Band bottom of a rectangular array of quantum dots with plane group p2mg

A particle in the infinite continuum has H = −∇²/(4π²) + V. The cell is spanned by perpendicular vectors of lengths 1 and 1.5. With centres in fractional coordinates, V = −1 in discs of radius 0.1 centred at (0.05, 1/4), (0.45, 1/4), (0.55, 3/4) and (0.95, 3/4); V = −2 in discs of radius 0.21 centred at (1/4, 0) and (3/4, 0); and V = 0 elsewhere. Bound its least energy E₀.

Bounds are rounded outwards (lower ones down, upper ones up), and each term in a sum's upper bound is rounded up. Percentage widths come from the printed numbers.

The discs fill f = 4×π×0.1²/1.5 ≈ 0.08378 and 2×π×0.21²/1.5 ≈ 0.184726 of the cell. So ⟨V⟩ ≈ −0.45323, its variance is σ² ≈ 0.6173, and −2 ≤ E₀ ≤ −0.453. Wave vectors are listed in the reciprocal basis, so exp(2πi G·r) is periodic for integers G = (h, j), and |G|² = h² + (4/9)j². The ground state is periodic, and every wave but the constant has kinetic energy t = |G|² ≥ 4/9. Temple's bound fails, since 4/9 − 2 doesn't exceed ⟨V⟩. Capping all those t at 4/9 lowers H to 4/9 + V minus 4/9 times the projector on the constant. So E is a lower bound if 4/9 + V − E is positive, with harmonic mean at least 4/9. At E = −1.657 that mean is 1/(0.08378/(4/9 + 0.657) + 0.184726/(4/9 − 0.343) + 0.731494/(4/9 + 1.657)) ≈ 0.4454.

The Fourier coefficients are V(G) = Σ V f F S, where F = 2J₁(x)/x at x = 2π|G| × radius, and S is the mean of exp(−2πi G·r) over the centres. Let w sum |V(G)|² over a set of equivalent G, so that by Parseval the w total σ². Among the first shells, it vanishes for (1, 0) and (1, 2). Off the constant, H ≥ t − 2, so by the Schur complement any E below −14/9 with Σ w/(t − 2 − E) ≤ ⟨V⟩ − E is a lower bound. Try E = −1.746, with F and w calculated from unrounded values:

G | count | t | x | F | S | w | w/(t − 0.254) ≤
(0, 1) | 2 | 4/9 | 0.42, 0.88 | 0.978, 0.906 | 0, 1 | 0.22425 | 1.1776
(1, 1) | 4 | 13/9 | 0.76, 1.59 | 0.930, 0.717 | −0.309, 0 | 0.00232 | 0.0020
(0, 2) | 2 | 16/9 | 0.84, 1.76 | 0.915, 0.660 | −1, 1 | 0.05589 | 0.0367
(2, 0) | 2 | 4 | 1.26, 2.64 | 0.815, 0.348 | 0.809, −1 | 0.0108 | 0.0029
(0, 3) | 2 | 4 | 1.26, 2.64 | 0.815, 0.348 | 0, 1 | 0.03315 | 0.0089
(2, 1) | 4 | 40/9 | 1.32, 2.78 | 0.796, 0.299 | 0, −1 | 0.04878 | 0.0117

The remaining 0.2421, or 39% of σ², has t ≥ 5 and adds at most 0.0511. The total, 1.2909, is under ⟨V⟩ − E ≥ 1.2927, so E₀ ≥ −1.746, which is worse than −1.657.

Now keep all waves below t = Λ, and write [g] for a function's matrix in them. Schur's bound subtracts ([V²] − [V]²)/(Λ − 2 − E) from [V]. Capping the kinetic energy at Λ replaces [V] by [1/(Λ + V − E)]⁻¹ − Λ + E, since a positive g is at least [1/g]⁻¹. Either way, E is a lower bound if t plus that matrix has no eigenvalue below E.

waves | Λ | Ritz (upper) | Schur | capped | width/(⟨V⟩ − E₀) | time
1 | 4/9 | −0.45 | −1.97 | −1.66 | 213% | 3 ms
9 | 16/9 | −0.80 | −1.52 | −1.26 | 81% | 3 ms
27 | 52/9 | −0.988 | −1.081 | −1.062 | 13% | 4 ms
65 | 136/9 | −1.011 | −1.031 | −1.030 | 3.4% | 8 ms
199 | 388/9 | −1.0192 | −1.0222 | −1.0221 | 0.51% | 45 ms
599 | 128 | −1.02003 | −1.02061 | −1.02061 | 0.10% | 0.6 s

So −1.02061 ≤ E₀ ≤ −1.02003. The table's percentages take ⟨V⟩ − E₀ as 0.5668. From 65 waves on, the width falls about as Λ^−1.6. The Ritz state has kinetic energy 0.37, and 2.0% and 69% of its weight in the two sets of discs, which fill 8.4% and 18%.

Second-order perturbation theory has Σw/t ≈ 0.5046 + 0.0016 + 0.0314 + 0.0027 + 0.0083 + 0.0110, plus at most 0.0485. Its energy, in [−1.062, −1.012], isn't placed on either side of E₀ by these bounds.

At other strengths:

V scaled by | ⟨V⟩ | capped, one wave | E₀ from 199 waves
−1 | 0.453 | 0.097 | [0.1868, 0.1873]
0.25 | −0.113 | −0.242 | [−0.1545, −0.1542]
1 | −0.453 | −1.657 | [−1.0221, −1.0192]
4 | −1.813 | −7.642 | [−6.124, −6.099]